Weighted clusters for the mixed-field Ising model on a bond-depleted simple cubic lattice, J = (1, −1, 1, 0.5), g = 1, h = 2

Spins 1/2 with Pauli matrices X, Y, Z sit on an infinite simple cubic lattice with 2/9 of its bonds removed. Its 3D cell has three sites (A, B1, B2), and B1(1,0,0) is B1 shifted by (1,0,0) cells. Each cell's seven bonds form four symmetry classes:
class 1, J₁ = 1: B1–B1(1,0,0), B2–B2(0,1,0) (making chains)
class 2, J₂ = −1: A–A(1,0,0), A–A(0,1,0) (making sheets)
class 3, J₃ = 1: B1–B2(0,0,−1) (making dimers)
class 4, J₄ = 0.5: A–B1, A–B2 (making three-site paths)
H = Σ J ZᵢZⱼ − h Σ Xᵢ − g Σ Zᵢ counts each bond once, with g = 1 and h = 2. Bound the ground-state energy per site, e.

Bounds are rounded outwards (lower ones down, upper ones up). Gaps and percentages come from the printed numbers.

Let z₁, z₂, z₃, z₄ be the means of ⟨ZZ⟩ over each class, x(A), x(B) those of ⟨X⟩ over each letter's sites and m(A), m(B) those of ⟨Z⟩ over each letter's sites. Then e = (2/3)z₁ − (2/3)z₂ + (1/3)z₃ + (1/3)z₄ − (2/3)x(A) − (4/3)x(B) − (1/3)m(A) − (2/3)m(B). A site's X term anticommutes with its half of its bonds plus its Z term, of norm 3.5 at an A site and 2.75 at a B site. Their squares add, so e ≥ −(1/3)√(2² + 3.5²) − (2/3)√(2² + 2.75²) ≥ −3.6107.

Any state bounds e from above. These repeat a unit along the given cell vectors, perhaps with commuting or disjoint gates on top, so that interval arithmetic can evaluate them on the infinite lattice.
optimized unit | repeated by | e ≤
six unentangled spins | (1,1,0) (1,0,−1) (1,−1,0) | −2.5893
six spins with 14 commuting gates exp(−iθSᶻSᶻ), one a bond, in local axes | (1,1,0) (1,0,−1) (1,−1,0) | −2.6179
one 16-site and one 8-site cluster | (2,2,0) (2,−2,0) (1,0,1) | −2.6101
one 16-site and one 8-site cluster joined by six 4-site gates | (2,2,0) (2,−2,0) (1,0,1) | −2.6209

For Anderson's cluster bound, spread one cell's total couplings, 2 for z₁, −2 for z₂, 1 for z₃, 1 for z₄, −2 for x(A), −4 for x(B), −1 for m(A) and −2 for m(B), over the matching terms in a cluster, to make an operator W. Averaged over its symmetry copies, ⟨W⟩ = 3e in the ground state, so e ≥ λ/3 for its lowest eigenvalue λ. The weights can be tuned, and other terms added with weights that cancel over equivalent places, since neither changes that average. These are five of 32 clusters tried with tuned weights, each the best trade-off of bound and simplicity in its size range, except IV, picked as a weaker contrast:
I, B1 with its four neighbours and two further sites: B1, A, B2(0,0,−1), B1(1,0,0), B1(−1,0,0), A(1,0,0), A(−1,0,0)
II, B1 with its four neighbours and four further sites: B1, A, B2(0,0,−1), B1(1,0,0), B1(−1,0,0), A(1,0,0), A(−1,0,0), B2(0,1,−1), B2(0,−1,−1)
III, B1 with its four neighbours and six further sites: B1, A, B2(0,0,−1), B1(1,0,0), B1(−1,0,0), A(1,0,0), A(−1,0,0), B2(1,0,−1), B2(−1,0,−1), B1(2,0,0), B1(−2,0,0)
IV, a class-4 bond with its eight neighbours and one further site: A, B1, B2(0,0,−1), B2, A(1,0,0), A(−1,0,0), B1(1,0,0), B1(−1,0,0), B1(0,0,1), A(0,1,0), A(0,−1,0)
V, B1 with its four neighbours and seven further sites: B1, A, B2(0,0,−1), A(0,0,−1), B1(1,0,0), B1(−1,0,0), A(1,0,0), A(−1,0,0), B2(1,0,−1), B2(−1,0,−1), B1(2,0,0), B1(−2,0,0)

The table has certified lower bounds on e, with the number of free weights in brackets. The gap is from a row's best bound to the best trial state's energy, relative to that energy's magnitude, 2.6209.
cluster | sites | bonds by class | equal weights | tuned weights | added pair terms | added three-site terms | gap | seconds
I | 7 | 2+2+1+3 | −2.8379 | −2.6901 (7) | −2.6900 (19) | −2.6900 (47) | 2.6% | 0.3
II | 9 | 4+2+1+3 | −2.7812 | −2.6670 (10) | −2.6659 (36) | −2.6659 (122) | 1.7% | 3
III | 11 | 4+2+3+3 | −2.8963 | −2.6564 (13) | −2.6511 (75) | not run | 1.2% | 11
IV | 11 | 2+4+2+4 | −2.9049 | −2.6863 (16) | −2.6858 (77) | not run | 2.5% | 10
V | 12 | 4+2+3+4 | −2.9357 | −2.6564 (16) | not run | not run | 1.4% | 5
On III, tuned weights close 87% of the gap from −2.8963 and added pair terms 1.9%. The 9 sites of II beat the 11 of IV by 0.0199.

Number the sites of II from 1 to 9. Each row's terms share its weight evenly.
for | terms | equal weight | mean in a ground state of that W | tuned weight
z₁ | 1–4, 1–5 | 1 | −0.439 | 1.08
z₁ | 3–8, 3–9 | 1 | −0.403 | 0.92
z₂ | 2–6, 2–7 | −2 | 0.820 | −2
z₃ | 1–3 | 1 | −0.690 | 1
z₄ | 1–2 | 1/3 | 0.068 | 0.74
z₄ | 4–6, 5–7 | 2/3 | −0.054 | 0.26
x(A) | 2 | −2/3 | 0.357 | −1.64
x(A) | 6, 7 | −4/3 | 0.498 | −0.36
x(B) | 1 | −2/3 | 0.629 | −1.68
x(B) | 3 | −2/3 | 0.644 | −1.49
x(B) | 4, 5 | −4/3 | 0.887 | −0.46
x(B) | 8, 9 | −4/3 | 0.833 | −0.37
m(A) | 2 | −1/3 | 0.917 | −1.83
m(A) | 6, 7 | −2/3 | 0.852 | 0.83
m(B) | 1 | −1/3 | 0.092 | −1.06
m(B) | 3 | −1/3 | −0.110 | −0.37
m(B) | 4, 5 | −2/3 | −0.010 | −0.42
m(B) | 8, 9 | −2/3 | 0.379 | −0.15
Equal weights let x(B) be 0.629 on site 1 but 0.887 on the equivalent site 4. Tuning gives these two terms the weights −1.7 and −0.23, and both means become 0.805 in a mixture of the tuned W's lowest states. With these rounded weights, interval Cholesky factorization proves W ≥ −8.0016, so e ≥ −2.6672. The table's −2.6670 comes from a separate certificate, with the weights tuned to seven decimals.

The best lower bound is the table's entry for III with added pair terms, whose certificate isn't printed. So −2.6511 ≤ e ≤ −2.6209, which is 0.0316 to 0.0618 below the unentangled state's −2.5893. Diagonalizing 15 sites with periods (2,−1,0) (1,2,0) (0,0,1) gives an uncertified −2.6068, which the upper bound rules out for the infinite lattice.
uncertified mean | optimum of cluster III | best trial state | difference × coefficient in e
z₁ | −0.4079 | −0.4298 | −0.0146
z₂ | 0.8196 | 0.8331 | −0.0090
z₃ | −0.4136 | −0.4286 | −0.0050
z₄ | 0.0392 | 0.0528 | 0.0045
x(A) | 0.4341 | 0.4087 | 0.0169
x(B) | 0.8055 | 0.7740 | 0.0420
m(A) | 0.8895 | 0.9109 | −0.0071
m(B) | 0.0719 | 0.0683 | 0.0024
The last column adds up to 0.0301, which differs from cluster III's gap of 0.0302 owing to rounding.

Retuning cluster III, without added terms, at other values of g gives these bounds, beside some of its uncertified means:
g | e ≥ | m(A) | m(B)
0.25 | −2.4403 | 0.60 | −0.01
0.5 | −2.5003 | 0.79 | 0.01
0.75 | −2.5741 | 0.86 | 0.04
1.25 | −2.7460 | 0.91 | 0.11
1.5 | −2.8427 | 0.92 | 0.14
2 | −3.0578 | 0.93 | 0.22
Used as a trial state at another g, the original ground state has energy e + (−(1/3)m(A) − (2/3)m(B))(g − 1), which can't be below that row's bound. Since e ≤ −2.6209, g = 2 gives (1/3)m(A) + (2/3)m(B) ≤ (−3.0578 + 2.6209)/(−1) ≤ 0.437 and g = 0.5 gives (1/3)m(A) + (2/3)m(B) ≥ (−2.5003 + 2.6209)/0.5 ≥ 0.241.